Quantum Max Cut on a 3-regular graph with 10 vertices and 15 edges

On 10 qubits, hᵢⱼ = (1 − SWAPᵢⱼ)/2 projects on a singlet. Bound the top eigenvalue λ of Σ hᵢⱼ over the 15 edges 1–2, 1–7, 1–9, 2–3, 2–6, 3–4, 3–5, 4–5, 4–10, 5–6, 6–7, 7–8, 8–9, 8–10, 9–10.

Bounds are rounded outwards (lower ones down, upper ones up). Percentages come from the printed bounds, and the share of λ that the matching achieves is rounded down.

Any state's score bounds λ from below. A maximum cut, {1,3,6,8,10} | {2,4,5,7,9}, misses 4–5, 8–10, and scores 13/2 as a product state. Singlets on the matching 1–9, 2–6, 3–5, 4–10, 7–8 leave 1/4 on the other edges, and score 5 + 10/4 = 7.5.

From above, a star of d edges has Σh ≤ (d+1)/2, so the positive parts of 2⟨h⟩ − 1 form a fractional matching. Its dual, yᵢ + yⱼ ≥ 1 with y = 1/2 on every vertex, gives λ ≤ (15 + 5)/2 = 10.

Squares of Hermitian operators are nonnegative, and expand by h² = h and {hᵢⱼ, hᵢₖ} = (hᵢⱼ + hᵢₖ − hⱼₖ)/2. Images are under the 4 symmetries generated by (1 2)(3 9)(4 10)(5 8)(6 7) and (1 7)(2 6)(3 5)(8 9).
  (5 − 2(h₁,₂ + h₁,₇) − 3h₁,₉)² = 25 − 11(h₁,₂ + h₁,₇) − 15h₁,₉ − 2h₂,₇ − 3(h₂,₉ + h₇,₉), weight 11, 4 images
  (7 − 3(h₃,₄ + h₄,₅) − 5h₄,₁₀)² = 49 − 21(h₃,₄ + h₄,₅) − 30h₄,₁₀ − 4.5h₃,₅ − 7.5(h₃,₁₀ + h₅,₁₀), weight 4, 2 images
  (8 − 5h₁,₉ − 4h₈,₉ − 3h₉,₁₀)² = 64 − 37.5h₁,₉ − 32h₈,₉ − 25.5h₉,₁₀ − 10h₁,₈ − 7.5h₁,₁₀ − 6h₈,₁₀, weight 2, 4 images
  (3 − 2(h₃,₄ + h₃,₅ + h₄,₅))² = 9 − 6(h₃,₄ + h₃,₅ + h₄,₅), weight 16, 2 images
The weighted sum is ≥ 0, with constant 4×11×25 + 2×4×49 + 4×2×64 + 2×16×9 = 2292. Dropping non-edges, each coefficient of −h should reach 242:
  1–2, 6–7: 2×11×11 = 242
  1–7, 2–6: 2×11×11 = 242
  1–9, 2–3, 5–6, 7–8: 11×15 + 2×37.5 = 240, short by 2 each
  3–4, 4–5, 8–10, 9–10: 4×21 + 2×25.5 + 2×6 + 16×6 = 243
  3–5, 8–9: 4×4.5 + 2×2×32 + 16×6 = 242
  4–10: 2×4×30 = 240, short by 2
Since h ≤ 1, λ ≤ (2292 + 10)/242 < 9.5124.

Diagonalization certifies 8.90772 ≤ λ ≤ 8.90773. Measured from the lower end, the stars are 12% off and these squares 6.8%. At level k of a hierarchy, a semidefinite program finds the best sum of squares of degree-k polynomials in Paulis or swaps:
  Pauli level 1 (15 moments): λ ≤ 12.5565, 41% off
  swap level 1 (193 moments, 0.1 s): λ ≤ 9.0515, 1.6% off
  Pauli level 2 (193 moments, 0.3 s): λ ≤ 8.9418, 0.38% off
  swap level 1 plus products of two edges (690 moments, 2 s): λ ≤ 8.90773, <0.001% off

Uncertified ⟨h⟩ at swap level 1 (in brackets, the top eigenstate), for one edge of each symmetry class: 0.60 (0.56) on 1–2, 0.60 (0.64) on 1–7, 0.73 (0.72) on 1–9, 0.38 (0.33) on 3–4, 0.65 (0.70) on 3–5, 0.89 (0.94) on 4–10.

Total spin 5 scores 0. For each lower total spin S, the top eigenvalue, and its bound from swap level 1 with ⟨hS²⟩ = S(S+1)⟨h⟩ imposed:
  S = 4, irrep [9,1], dimension 10 − 1 = 9: x/2 ≈ 2.809, where x² − 9x + 19 = 0; bound 2.870
  S = 3, irrep [8,2], dimension 45 − 10 = 35: 5.112; bound 5.441
  S = 2, irrep [7,3], dimension 120 − 45 = 75: 7.054; bound 7.339
  S = 1, irrep [6,4], dimension 210 − 120 = 90: 8.266; bound 8.545
  S = 0, irrep [5,5], dimension 252 − 210 = 42: 8.908; bound 9.047
Only S = 0 has a bound reaching λ.

By the printed squares alone, the matching achieves 7.5/9.5124 ≥ 78.8% of λ.